A waveguide of width 2 with one bulge

x | 0 | 4 | 10 | 12 | 18 | 20 | 22
ceiling | 2 | 1 | 2 | 0 | 0 | −3 | −3
floor | 0 | −1 | −2 | −3 | −3 | −4 | −5

Two hard walls run straight between these heights, and level beyond them. Bound the eigenvalues λₙ of −∇² below the continuum.

Bounds are rounded outwards (lower ones down, upper ones up), and all levels with the potential V are rounded down. Gaps and percentages come from the printed numbers.

The continuum's edge is π²/4 = 2.467401. A cross-section of width w costs at least V = π²/w², so the lowest level of −f″ + Vf is a lower bound. Trial states f(x) times the local transverse ground state instead see W = V + (π²(a² + ab + b²)/3 + (a − b)²/4)/w², where a and b are the floor's and ceiling's slopes. So every level of −f″ + Wf is an upper bound (Born–Huang).

x | w | a, b | Ww²
0 to 4 | 2 | −1/4, −1/4 | 17π²/16 = 10.49
4 to 10 | 2 to 4 | −1/6, 1/6 | 109π²/108 + 1/36 = 9.989
10 to 12 | 4 to 3 | −1/2, −1 | 19π²/12 + 1/16 = 15.69
12 to 18 | 3 | 0, 0 | π² = 9.870
18 to 20 | 3 to 1 | −1/2, −3/2 | 25π²/12 + 1/4 = 20.81
20 to 22 | 1 to 2 | −1/2, 0 | 13π²/12 + 1/16 = 10.75

At the energy edge − κ², the solution that decays on the left starts with f′/f = κ. By Sturm, a level lies lower exactly if f has a node or ends with f′/f < −κ. In unit steps, integrate with each step's least V at κ = 1.3, and with its largest W at κ = 1.1. The integration carries unrounded values.

to x | w there | least V | f′/f | largest W | f′/f
1 | 2 | 2.467 | 1.300 | 2.622 | 1.161
2 | 2 | 2.467 | 1.300 | 2.622 | 1.167
3 | 2 | 2.467 | 1.300 | 2.622 | 1.168
4 | 2 | 2.467 | 1.300 | 2.622 | 1.168
5 | 7/3 | 1.813 | 1.050 | 2.497 | 1.119
6 | 8/3 | 1.388 | 0.831 | 1.835 | 0.826
7 | 3 | 1.097 | 0.639 | 1.405 | 0.541
8 | 10/3 | 0.888 | 0.462 | 1.110 | 0.246
9 | 11/3 | 0.734 | 0.284 | 0.899 | −0.127
10 | 4 | 0.617 | 0.088 | 0.743 | −0.890
11 | 7/2 | 0.617 | −0.075 | 1.281 | −7.4
12 | 3 | 0.806 | −0.050 | 1.743 | node
13 | 3 | 1.097 | 0.250 | 1.097 | –
14 | 3 | 1.097 | 0.440 | 1.097 | –
15 | 3 | 1.097 | 0.521 | 1.097 | –
16 | 3 | 1.097 | 0.550 | 1.097 | –
17 | 3 | 1.097 | 0.560 | 1.097 | –
18 | 3 | 1.097 | 0.563 | 1.097 | –
19 | 2 | 1.097 | 0.565 | 5.203 | –
20 | 1 | 2.467 | 1.226 | 20.812 | –
21 | 3/2 | 4.386 | 1.882 | 10.755 | –
22 | 2 | 2.467 | 1.336 | 4.780 | –

The first ends above −1.3 with no node, so no level is below 0.7774. The second has a node, so λ₁ ≤ 1.258. These and finer steps give these levels, where with V only the first is a bound:

step | levels with V | with W
1 | 0.8468, 1.187, 1.358, 1.646, 1.963, 2.322 | 1.158, 1.280, 1.691, 1.957, 2.4308
1/4 | 0.8976, 1.213, 1.420, 1.716, 2.068, 2.4286 | 1.075, 1.260, 1.613, 1.860, 2.311
1/32 | 0.9146, 1.220, 1.440, 1.739, 2.100, 2.4549 | 1.053, 1.256, 1.591, 1.837, 2.280

Cutting off a lead 1.5 widths down with a Robin wall of coefficient κ leaves a tail that costs at least its threshold minus κ². So λₙ is at least the smaller of that and the cut region's n-th level, which finite elements bound by Lehmann–Goerisch. The same functions, with tails that decay at the rate κ, give upper bounds. Binding is the edge minus the upper bound.

n | κ | lower | upper | binding/edge | gap/binding
1 | 1.2 | 1.02490 | 1.02491 | 58.5% | 0.00069%
2 | 1.109 | 1.23691 | 1.23692 | 49.9% | 0.00081%
3 | 0.9653 | 1.53532 | 1.53533 | 37.8% | 0.0011%
4 | 0.8222 | 1.79112 | 1.79113 | 27.4% | 0.0015%
5 | 0.5262 | 2.19042 | 2.19043 | 11.2% | 0.0036%

Neumann cuts at x = 0 and 22 leave level 6 at or above 2.540, so exactly five levels lie below the edge. Of the binding energies of the first five, in steps of 1/32, V gives 108%, 101%, 110%, 108% and 133%, and W gives 98%, 98%, 94%, 93% and 68%. The stepped V also has one spurious level.